An angle-dependent inverse-square term in two dimensions

(a) In polar coordinates in two dimensions, let K = −∇² − 2/r + V(θ)/r² with V = 3 + cos 2θ + (1/4) cos 4θ (ħ²/2m = 1). Decide whether K is bounded below, and if so enclose its lowest energy E₀.
(b) As in (a), with V = 3 + cos 2θ + (1/2) cos 4θ.
(c) As in (a), with V = 3 + cos 2θ + 2 cos 4θ.

Bounds are rounded outwards (lower ones down, upper ones up). Gaps and percentages come from the rounded numbers as printed.

(a) Let Λ be the lowest level of the angular operator H = −d²/dθ² + V. The radial problem has Λ/r², so by Hardy's inequality K is bounded below if Λ > 0, and not if Λ < 0. The ground state of H has no node, so work among states even in θ. With c = cos θ ∈ [−1, 1], V = 2c⁴ + 9/4.

For real W(θ), integrating ‖ψ′ + Wψ‖² by parts gives H = A†A + U, with A = d/dθ + W and U = V + W′ − W². As A†A ≥ 0, Λ ≥ inf U, and a number lies under U if the difference can be written with no negative term. With W = (bc³ + ac) sin θ, U = b²c⁸ + (2ab − b²)c⁶ + (a² − 2ab + 4b + 2)c⁴ + (−a² + 2a − 3b)c² + 9/4 − a, and inf U is largest near a = −0.598 and b = −0.634. For W = (−3c³/5 − 3c/5) sin θ,
  W′ = −12c⁴/5 + 3c²/5 + 3/5 and W² = −9c⁸/25 − 9c⁶/25 + 9c⁴/25 + 9c²/25
  U = 9c⁸/25 + 9c⁶/25 − 19c⁴/25 + 6c²/25 + 57/20
  U − 71/25 = (c² − 7/12)²(9c⁴/25 + 39c²/50 + 11/400) + c²/150 + 37/57600 ≥ 0
so Λ ≥ 71/25 = 2.84.

Take ψ = 1 − 2c²/5, so that ψ′ = (4c/5) sin θ. Averaging over the normalized measure, ⟨cⁿ⁺²⟩/⟨cⁿ⟩ = (n + 1)/(n + 2) and odd moments vanish, so ⟨c²⟩ = 1/2, ⟨c⁴⟩ = 3/8, ⟨c⁶⟩ = 5/16 and ⟨c⁸⟩ = 35/128. Then
  norm = ⟨4c⁴/25 − 4c²/5 + 1⟩ = 3/50 − 2/5 + 1 = 33/50
  kinetic = ⟨−16c⁴/25 + 16c²/25⟩ = −6/25 + 8/25 = 2/25
  potential = ⟨8c⁸/25 − 8c⁶/5 + 59c⁴/25 − 9c²/5 + 9/4⟩ = 7/80 − 1/2 + 177/200 − 9/10 + 9/4 = 729/400
and Λ ≤ (2/25 + 729/400)/(33/50) = 761/264 < 2.88258.

So K is bounded below. Its Friedrichs extension has E₀ = −4/(1 + 2√Λ)², which increases with Λ: E₀ ≥ −4/(1 + 2√(71/25))² = −4/(1 + 2√71/5)² > −0.20942 and E₀ ≤ −4/(1 + 2√(761/264))² < −0.20702.

So −0.20942 ≤ E₀ ≤ −0.20702, a gap of 1.2% of the binding energy. Numerically (uncertified) E₀ ≈ −0.207076. On the same scale the lower bound misses it by 1.1%, and the upper by 0.027%.

(b) With c = cos θ ∈ [−1, 1], V = 4c⁴ − 2c² + 5/2.

With W = (bc³ + ac) sin θ, U = b²c⁸ + (2ab − b²)c⁶ + (a² − 2ab + 4b + 4)c⁴ + (−a² + 2a − 3b − 2)c² + 5/2 − a, and inf U is largest near a = −0.330 and b = −1.06. For W = (−c³ − c/3) sin θ,
  W′ = −4c⁴ + 7c²/3 + 1/3 and W² = −c⁸ + c⁶/3 + 5c⁴/9 + c²/9
  U = c⁸ − c⁶/3 − 5c⁴/9 + 2c²/9 + 17/6
  U − 6493/2304 = c⁸ − c⁶/3 − 5c⁴/9 + 2c²/9 + 35/2304 = (c² − 7/12)²(c⁴ + 5c²/6 + 41/1008) + (1/28)(c² − 7/36)² ≥ 0
so Λ ≥ 6493/2304 > 2.81814.

Take ψ = 1 − c²/3, so that ψ′ = (2c/3) sin θ. Averaging over the normalized measure, ⟨cⁿ⁺²⟩/⟨cⁿ⟩ = (n + 1)/(n + 2) and odd moments vanish, so ⟨c²⟩ = 1/2, ⟨c⁴⟩ = 3/8, ⟨c⁶⟩ = 5/16 and ⟨c⁸⟩ = 35/128. Then
  norm = ⟨c⁴/9 − 2c²/3 + 1⟩ = 1/24 − 1/3 + 1 = 17/24
  kinetic = ⟨−4c⁴/9 + 4c²/9⟩ = −1/6 + 2/9 = 1/18
  potential = ⟨4c⁸/9 − 26c⁶/9 + 101c⁴/18 − 11c²/3 + 5/2⟩ = 35/288 − 65/72 + 101/48 − 11/6 + 5/2 = 191/96
and Λ ≤ (1/18 + 191/96)/(17/24) = 589/204 < 2.88726.

So K is bounded below. Its Friedrichs extension has E₀ = −4/(1 + 2√Λ)², which increases with Λ: E₀ ≥ −4/(1 + 2√(6493/2304))² > −0.21067 and E₀ ≤ −4/(1 + 2√(589/204))² < −0.20676.

So −0.21067 ≤ E₀ ≤ −0.20676, a gap of 1.9% of the binding energy. Numerically (uncertified) E₀ ≈ −0.207117. On the same scale the lower bound misses it by 1.7%, and the upper by 0.17%.

(c) With c = cos θ ∈ [−1, 1], V = 16c⁴ − 14c² + 4.

With W = (bc³ + ac) sin θ, U = b²c⁸ + (2ab − b²)c⁶ + (a² − 2ab + 4b + 16)c⁴ + (−a² + 2a − 3b − 14)c² + 4 − a, and inf U is largest near a = 1.24 and b = −3.73. For W = (5c/4 − 15c³/4) sin θ,
  W′ = −15c⁴ + 55c²/4 − 5/4 and W² = −225c⁸/16 + 375c⁶/16 − 175c⁴/16 + 25c²/16
  U = 225c⁸/16 − 375c⁶/16 + 191c⁴/16 − 29c²/16 + 11/4
  U − 53/20 = (225/16)(c⁴ − 5c²/6 + 3/40)² + (1/16)(c² − 7/16)² + 183/20480 ≥ 0
so Λ ≥ 53/20 = 2.65.

Take ψ = 1 + 2c²/3 − c⁴, so that ψ′ = (4c³ − 4c/3) sin θ. Averaging over the normalized measure, ⟨cⁿ⁺²⟩/⟨cⁿ⟩ = (n + 1)/(n + 2) and odd moments vanish, so ⟨c²⟩ = 1/2, ⟨c⁴⟩ = 3/8, ⟨c⁶⟩ = 5/16, ⟨c⁸⟩ = 35/128, ⟨c¹⁰⟩ = 63/256 and ⟨c¹²⟩ = 231/1024. Then
  norm = ⟨c⁸ − 4c⁶/3 − 14c⁴/9 + 4c²/3 + 1⟩ = 35/128 − 5/12 − 7/12 + 2/3 + 1 = 361/384
  kinetic = ⟨−16c⁸ + 80c⁶/3 − 112c⁴/9 + 16c²/9⟩ = −35/8 + 25/3 − 14/3 + 8/9 = 13/72
  potential = ⟨16c¹² − 106c¹⁰/3 − 20c⁸/9 + 340c⁶/9 − 80c⁴/9 − 26c²/3 + 4⟩ = 231/64 − 1113/128 − 175/288 + 425/36 − 10/3 − 13/3 + 4 = 313/128
and Λ ≤ (13/72 + 313/128)/(361/384) = 3025/1083 < 2.7932.

So K is bounded below. Its Friedrichs extension has E₀ = −4/(1 + 2√Λ)², which increases with Λ: E₀ ≥ −4/(1 + 2√(53/20))² = −4/(1 + √265/5)² > −0.2209 and E₀ ≤ −4/(1 + 2√(3025/1083))² < −0.2121.

So −0.2209 ≤ E₀ ≤ −0.2121, a gap of 4.1% of the binding energy. Numerically (uncertified) E₀ ≈ −0.21224. On the same scale the lower bound misses it by 4.1%, and the upper by 0.066%.